Ground state of 7 logarithmic charges on the real line beside 1 fixed charge

7 classical unit charges move on the real line, with the pair energy −ln|x − x′|. Each also has the energy U(x) = x²/2 − x − 5 ln|x|, from a displaced harmonic trap and a charge 5 fixed at 0. Find the lowest energy E₀, and how many charges lie on each side of 0.

Bounds, including the cost of any other n, are rounded outwards (lower ones down, upper ones up). Gaps come from the printed bounds.

With the order fixed, and the number n of charges left of 0, every term is convex, so the energy lies above its tangent plane and a stationary point is that sector's minimum. Following Stieltjes, let y = Π(x − x_i). The force on x_i from the other mobile charges is y″/(2y′), and must equal U′ = x − 1 − 5/x. So xy″ + (−2x² + 2x + 10)y′ vanishes at all 7 zeros of y, and is a multiple of y. The leading power fixes the factor as −14x + λ, with λ still free.

Moving −14xy to the left leaves a tridiagonal eigenvalue problem for λ:
1 ↦ 14x
x ↦ 12x² + 2x + 10
x² ↦ 10x³ + 4x² + 22x
x³ ↦ 8x⁴ + 6x³ + 36x²
x⁴ ↦ 6x⁵ + 8x⁴ + 52x³
x⁵ ↦ 4x⁶ + 10x⁵ + 70x⁴
x⁶ ↦ 2x⁷ + 12x⁶ + 90x⁵
x⁷ ↦ 14x⁷ + 112x⁶
The leading minors of λ minus this matrix, by the three-term recursion, are
λ
λ² − 2λ − 140
λ³ − 6λ² − 396λ + 560
λ⁴ − 12λ³ − 720λ² + 3656λ + 47040
λ⁵ − 20λ⁴ − 1040λ³ + 11912λ² + 182528λ − 609280
λ⁶ − 30λ⁵ − 1260λ⁴ + 27352λ³ + 365808λ² − 3970080λ − 13664000
λ⁷ − 42λ⁶ − 1260λ⁵ + 49672λ⁴ + 411984λ³ − 12648096λ² − 31733120λ + 383308800
λ⁸ − 56λ⁷ − 896λ⁶ + 74032λ⁵ − 1184λ⁴ − 24542720λ³ + 63399232λ² + 1716870400λ − 2305587200

The last has 8 real roots. Each gives a y with a different n, as isolating its zeros in interval arithmetic shows, so every sector is covered. Σx and E use the unrounded zeros.
λ | Σx | zeros | n | E, at least
−28.768 | 21.384 | 1.177, 1.768, 2.36, 2.97, 3.617, 4.327, 5.165 | 0 | −26.1559
−18.729 | 16.365 | −2.319, 1.403, 2.061, 2.714, 3.392, 4.126, 4.988 | 1 | −31.1828
−8.744 | 11.372 | −2.745, −1.794, 1.676, 2.408, 3.133, 3.902, 4.793 | 2 | −32.725489
1.311 | 6.344 | −3.058, −2.195, −1.436, 2.002, 2.818, 3.641, 4.572 | 3 | −30.9548
11.559 | 1.221 | −3.317, −2.5, −1.81, −1.171, 2.391, 3.318, 4.311 | 4 | −25.9054
22.095 | −4.048 | −3.546, −2.759, −2.105, −1.519, −0.97, 2.868, 3.982 | 5 | −17.5200
32.99 | −9.495 | −3.754, −2.99, −2.359, −1.8, −1.29, −0.814, 3.513 | 6 | −5.6564
44.286 | −15.143 | −3.947, −3.202, −2.588, −2.047, −1.557, −1.109, −0.692 | 7 | 9.9451
Each sector attains its E, so −32.725489 ≤ E₀ ≤ −32.725488, with n = 2. Any other n costs at least 1.5 more. For n = 2, y ≈ x⁷ − 11.37x⁶ + 30.98x⁵ + 73.81x⁴ − 425.5x³ + 243.6x² + 1018x − 1164.

Cluster bounds, for comparison. Averaging over all subsets of m charges, E is 42/(m(m − 1)) times the mean energy of a subset in the weaker field tU, with t = (m − 1)/6. The same equation gives a subset's minimum. The last column is the gap per pair, relative to the unit coupling.
m | t | best positions | minimum | factor | lower bound | gap
2 | 1/6 | −2.259, 3.481 | −2.23462 | 21 | −46.928 | 68%
3 | 1/3 | −2.295, 2.285, 4.209 | −5.90474 | 7 | −41.334 | 41%
4 | 1/2 | −2.307, 1.857, 3.128, 4.546 | −10.70282 | 7/2 | −37.460 | 23%
5 | 2/3 | −2.313, 1.635, 2.597, 3.599, 4.749 | −16.54049 | 21/10 | −34.736 | 9.6%
6 | 5/6 | −2.779, −1.738, 1.844, 2.725, 3.625, 4.649 | −24.02660 | 7/5 | −33.638 | 4.3%